Counting the levels of a string-breaking potential for bottom–charm mesons

In the continuum in three dimensions, H = −0.4∇² + V(r), in GeV and GeV⁻¹, for a reduced mass of 1.25, with V(r) = −0.5/r + (1 − e^(−0.2r)). For E = 0.9984, 0.997 and 0.9, limit the number N(ℓ) of levels below E with angular momentum ℓ, and the total Σ(2ℓ + 1)N(ℓ).

Limits and their constants are rounded outwards to the digits shown (lower ones down, upper ones up), before being turned into whole counts; bounds on q may have an extra margin. The tables' limits and the percentages come from the printed numbers.

In t = ln r, N(ℓ) counts the levels of −d²/dt² − q below −λ², where λ = ℓ + ½ and q = r²(E − V)/0.4. At E = 0.9984, q = 1.25r − 0.004r² + 2.5r²e^(−0.2r), which peaks at r ≈ 160 and vanishes at 313. As q ≤ 97.66 ≤ 10.5², only ℓ ≤ 9 can count (Hardy). Each nodal interval needs its own share of ∫q₊^p dt, where q₊ = max(q, 0) (Bargmann for p = 1, otherwise Glaser–Martin–Grosse–Thirring):
∫q₊ dt ≈ 257.81, times 1/2, gives N ≤ 128.91/λ
∫q₊² dt ≈ 15668, times 3/16, gives N ≤ 2938/λ³
∫q₊⁴ dt ≈ 8.8964×10⁷, times 945/8192, gives N ≤ 10270000/λ⁷
∫√q₊ dt ≈ 38.863, times 2/π, gives N ≤ 24.75, as V is monotonic (Calogero–Cohn)
Solvable wells in t, with y ∝ r^b, give both limits. Morse's c + A(2y − y²) has ⌈(√A − √(λ² − c))/|b| − ½⌉ levels. A negative count means none. Interval arithmetic proves:
(a) Aimed at ℓ = 6, y = r/160 allows q ≥ −13.16 + 110(2y − y²), so N ≥ ⌈9.988 − √(λ² + 13.16)⌉.
(b) Aimed at ℓ = 0, y = r/140 allows q ≥ −0.06 + 90(2y − y²), so N ≥ ⌈8.986 − √(λ² + 0.06)⌉.
(c) Aimed at ℓ = 6, y = r/140 allows q ≤ 36.87 + 67(2y − y²), so N ≤ ⌈7.686 − √(λ² − 36.87)⌉ for λ² > 36.87.
(d) Aimed at ℓ = 0, y = (r/120)^(2/3) allows q ≤ 140(2y − y²), so N ≤ ⌈17.249 − 3λ/2⌉.
The table has the three integral limits that depend on λ, which are to be rounded down, and the lettered ones, which are to be rounded up. Then come the range that all the limits prove, Calogero and Cohn's included, and the true N from a validated node count.
ℓ | p=1 | p=2 | p=4 | (a) | (b) | (c) | (d) | proved | N
0 | 257.9 | 23600 | 1320000000 | 6.32 | 8.42 | none | 16.50 | 9–17 | 12
1 | 85.94 | 871 | 602000 | 6.06 | 7.46 | none | 14.999 | 8–15 | 11
2 | 51.6 | 189 | 16900 | 5.58 | 6.47 | none | 13.50 | 7–14 | 10
3 | 36.9 | 68.6 | 1600 | 4.94 | 5.47 | none | 11.999 | 6–12 | 9
4 | 28.7 | 32.3 | 275 | 4.20 | 4.47 | none | 10.50 | 5–11 | 8
5 | 23.5 | 17.7 | 67.5 | 3.39 | 3.48 | none | 8.999 | 4–9 | 6
6 | 19.9 | 10.7 | 20.95 | 2.54 | 2.48 | 5.37 | 7.50 | 3–6 | 4
7 | 17.2 | 6.97 | 7.70 | 1.65 | 1.48 | 3.29 | 5.999 | 2–4 | 2
8 | 15.2 | 4.79 | 3.21 | 0.74 | 0.48 | 1.74 | 4.50 | 1–2 | 1
9 | 13.6 | 3.43 | 1.48 | −0.19 | −0.52 | 0.38 | 2.999 | 0–1 | 0
The total, 395, is bracketed by 9 + 24 + 35 + 42 + 45 + 44 + 39 + 30 + 17 = 285 and 17 + 45 + 70 + 84 + 99 + 99 + 78 + 60 + 34 + 19 = 605. For ℓ ≤ 9, Bargmann alone allows 2528, and all the integrals 1077. Numerically, as λ rises from ½, N drops at λ ≈ 1.04, 2.19, 3.16, 3.99, 4.72, 5.35, 5.84, 6.41, 6.54, 7.39, 8.38 and 9.38. These have Σλ ≈ 64.39 and Σλ³ ≈ 2925, which are 50% and 99.6% of their Lieb–Thirring limits, 128.91 and 2938.

At E = 0.997, q = 1.25r − 0.0075r² + 2.5r²e^(−0.2r), which peaks at r ≈ 83 and vanishes at 167. As q ≤ 52.09 ≤ 7.5², only ℓ ≤ 6 can count. The integrals are about 166.67, 6503.6, 1.2110×10⁷ and 30.548, so N ≤ 83.34/λ, 1220/λ³, 1397000/λ⁷ and 19.45.
(a) Aimed at ℓ = 0, y = r/83 allows q ≥ −0.01 + 52(2y − y²), so N ≥ ⌈6.711 − √(λ² + 0.01)⌉.
(b) Aimed at ℓ = 4, y = √(r/48) allows q ≤ 0.02 + 65(2y − y²), so N ≤ ⌈15.625 − 2√(λ² − 0.02)⌉.
(c) Aimed at ℓ = 0, y = (r/61)^(2/3) allows q ≤ 0.05 + 93(2y − y²), so N ≤ ⌈13.966 − 3√(λ² − 0.05)/2⌉.
ℓ | p=1 | p=2 | p=4 | (a) | (b) | (c) | proved | N
0 | 166.7 | 9760 | 179000000 | 6.20 | 14.67 | 13.30 | 7–14 | 9
1 | 55.6 | 362 | 81800 | 5.20 | 12.64 | 11.75 | 6–12 | 8
2 | 33.4 | 78.1 | 2290 | 4.20 | 10.64 | 10.24 | 5–11 | 8
3 | 23.9 | 28.5 | 218 | 3.20 | 8.64 | 8.73 | 4–9 | 6
4 | 18.6 | 13.4 | 37.4 | 2.20 | 6.63 | 7.23 | 3–7 | 5
5 | 15.2 | 7.34 | 9.18 | 1.21 | 4.63 | 5.73 | 2–5 | 4
6 | 12.9 | 4.45 | 2.85 | 0.21 | 2.63 | 4.23 | 1–2 | 1
The total, 217, is bracketed by 7 + 18 + 25 + 28 + 27 + 22 + 13 = 140 and 14 + 36 + 55 + 63 + 63 + 55 + 26 = 312.

At E = 0.9, q = 0.25r(5 − r + 10r e^(−0.2r)), which peaks at r ≈ 7.2 and vanishes at 13.8. As q ≤ 26.75 ≤ 5.5², only ℓ ≤ 4 can count. The integrals are about 41.072, 752.24, 376900 and 12.372, so N ≤ 20.54/λ, 141.1/λ³, 43480/λ⁷ and 7.88.
Pöschl and Teller's c + Ay/(1 + y)² has ⌈(√(A + b²/4) − 2√(λ² − c))/b − ½⌉ levels.
(a) Aimed at ℓ = 3, y = r/7.2 allows q ≥ −10.73 + 37(2y − y²), so N ≥ ⌈5.582 − √(λ² + 10.73)⌉.
(b) Aimed at ℓ = 0, y = (r/7.7)^(5/4) allows q ≥ −0.88 + 26(2y − y²), so N ≥ ⌈3.579 − 4√(λ² + 0.88)/5⌉.
(c) Aimed at ℓ = 3, y = (r/6.5)³ allows q ≤ 6.44 + 92y/(1 + y)², so N ≤ ⌈2.737 − 2√(λ² − 6.44)/3⌉ for λ² > 6.44.
(d) Aimed at ℓ = 0, y = (r/5.5)² allows q ≤ 0.2 + 124y/(1 + y)², so N ≤ ⌈5.091 − √(λ² − 0.2)⌉.
ℓ | p=1 | p=2 | p=4 | (a) | (b) | (c) | (d) | proved | N
0 | 41.1 | 1130 | 5570000 | 2.26 | 2.72 | none | 4.87 | 3–5 | 4
1 | 13.7 | 41.9 | 2550 | 1.97 | 2.16 | none | 3.66 | 3–4 | 3
2 | 8.22 | 9.04 | 71.3 | 1.46 | 1.44 | none | 2.64 | 2–3 | 2
3 | 5.87 | 3.30 | 6.76 | 0.78 | 0.68 | 1.14 | 1.62 | 1–2 | 1
4 | 4.57 | 1.55 | 1.17 | 0.01 | −0.10 | 0.26 | 0.62 | 1 | 1
The total, 39, is bracketed by 3 + 9 + 10 + 7 + 9 = 38 and 5 + 12 + 15 + 14 + 9 = 55.